The best order of 6 unequal screened charges in a linear harmonic trap

6 classical particles move on the x axis: 3 of kind A (charge q = 1, trap energy 0.5x²), 2 of kind B (charge q = 1, trap energy x²) and 1 of kind C (charge q = 3, trap energy 0.5x²). A pair at distance r adds qq′ exp(−r)/r. Find the order in the ground state, and enclose its energy E₀.

Bounds, including the cost of other orders, are rounded outwards (lower ones down, upper ones up), and the closest rival's energy down and its slack up. Percentages come from the printed bounds.

Clusters first. Write each trap energy as kx²/2. The k total 8, so Lagrange's identity bounds the trap energy below by Σ_pairs kk′r²/16, and each pair can be minimized alone.
pair | number | energy | best r | minimum
AA | 3 | (1/16)r² + exp(−r)/r | 1.61 | 0.2862
AB | 6 | (1/8)r² + exp(−r)/r | 1.347 | 0.4198
AC | 3 | (1/16)r² + 3 exp(−r)/r | 2.092 | 0.4505
BB | 1 | (1/4)r² + exp(−r)/r | 1.115 | 0.6049
BC | 2 | (1/8)r² + 3 exp(−r)/r | 1.779 | 0.6803
So E₀ ≥ 6.69. The sum of a triple's three such pair energies has the minimum (certified as below) AAA 1.077 (×1), ABA 1.256 (×6), AAC 1.426 (×3), ABB 1.671 (×3), ABC 1.681 (×6), BBC 2.213 (×1). Each pair lies in 4 triples, and dividing the total by 4 gives E₀ ≥ 7.55. The 15 clusters of 4, divided by 6, give 8.47. The 6 clusters of 5, divided by 4, give 9.31.

In a fixed order each pair energy is convex in x′ − x, so it lies above its tangent at trial positions, a constant force qq′ e⁻ʳ(1 + r)/r². The particles then decouple. With G the net force on one from the others, minimizing kx²/2 − Gx gives E ≥ E_trial − Σ (kx − G)²/(2k) for that whole order. Take AABBAC at −1.8, −1.03, −0.36, 0.26, 0.93, 2.1. For each later particle, a row gives the distance, the pair energy and the force on that particle.
A₁ | 0.77, 0.6013, 1.3822 | 1.44, 0.1645, 0.2788 | 2.06, 0.0619, 0.0919 | 2.73, 0.0239, 0.0326 | 3.9, 0.0156, 0.0196
A₂ | 0.67, 0.7637, 1.9037 | 1.29, 0.2134, 0.3788 | 1.96, 0.0719, 0.1085 | 3.13, 0.0419, 0.0553
B₃ | 0.62, 0.8677, 2.2671 | 1.29, 0.2134, 0.3788 | 2.46, 0.1042, 0.1465
B₄ | 0.67, 0.7637, 1.9037 | 1.84, 0.2589, 0.3997
A₅ | 1.17, 0.7958, 1.476
particle | G | kx | slack
A₁ | −1.8051 | −1.8 | 1.3×10⁻⁵
A₂ | −1.0641 | −1.03 | 0.00058
B₃ | −0.6099 | −0.72 | 0.0030
B₄ | 0.4344 | 0.52 | 0.0018
A₅ | 0.9476 | 0.93 | 0.00015
C₆ | 2.0971 | 2.1 | 4.2×10⁻⁶
The rows' pair energies sum to 0.8672 + 1.0909 + 1.1853 + 1.0226 + 0.7958, and the trap adds 4.9851. The minimum for AABBAC is therefore in [9.9413, 9.9470].

trial for AABBAC | lower | upper | gap/E₀
equal spacing 0.8 from −2, matched to the equilibrium | 0.3 | 11 | 108%
equilibrium rounded to 0.1 | 8.6 | 10.1 | 15%
equilibrium rounded to 0.01 | 9.9413 | 9.9470 | 0.057%
equilibrium rounded to 0.001 | 9.946516 | 9.946530 | 0.00014%
Measured from the final upper bound, the cluster bounds leave 33%, 24%, 15% and 6.4%.

The closest rival, AAABBC, taken at −1.92, −1.17, −0.52, 0.1, 0.73, 1.95, has the unbalanced forces −0.007, 0.029, 0.037, −0.02, −0.024, −0.015, so it can't go below its energy less its slack, 10.192 − 0.002 = 10.19. Certifying all 30 orders (up to reflection) at their equilibria, in interval arithmetic, took 0.03 s. The table has the lowest 14 and the highest two.
rank | order | spacings | E, at least
1 | AABBAC | 0.77, 0.68, 0.61, 0.67, 1.17 | 9.946527
2 | AAABBC | 0.75, 0.65, 0.62, 0.63, 1.22 | 10.192
3 | AABABC | 0.76, 0.67, 0.60, 0.61, 1.21 | 10.291
4 | ABBAAC | 0.82, 0.62, 0.61, 0.65, 1.15 | 10.317
5 | ABABAC | 0.81, 0.61, 0.60, 0.67, 1.16 | 10.354
6 | ABAABC | 0.80, 0.60, 0.59, 0.60, 1.20 | 10.730
7 | BABAAC | 0.63, 0.62, 0.60, 0.64, 1.15 | 11.13
8 | BAABAC | 0.62, 0.60, 0.59, 0.66, 1.16 | 11.20
9 | AABBCA | 0.76, 0.67, 0.61, 0.98, 1.03 | 11.21
10 | BBAAAC | 0.66, 0.58, 0.59, 0.64, 1.14 | 11.37
11 | BAAABC | 0.61, 0.59, 0.58, 0.60, 1.20 | 11.60
12 | ABABCA | 0.80, 0.60, 0.60, 0.97, 1.02 | 11.65
13 | ABBACA | 0.81, 0.62, 0.60, 0.95, 1.01 | 11.65
14 | AACBBA | 0.73, 0.91, 0.88, 0.62, 0.81 | 12.28
29 | BAAACB | 0.60, 0.58, 0.57, 0.87, 0.84 | 14.58
30 | BAACAB | 0.59, 0.58, 0.84, 0.84, 0.59 | 15.04
The first equilibrium's energy is at most 9.946528. So 9.946527 ≤ E₀ ≤ 9.946528, and the ground state is AABBAC. Any inequivalent order costs at least 0.24 more, about 2.4% of E₀.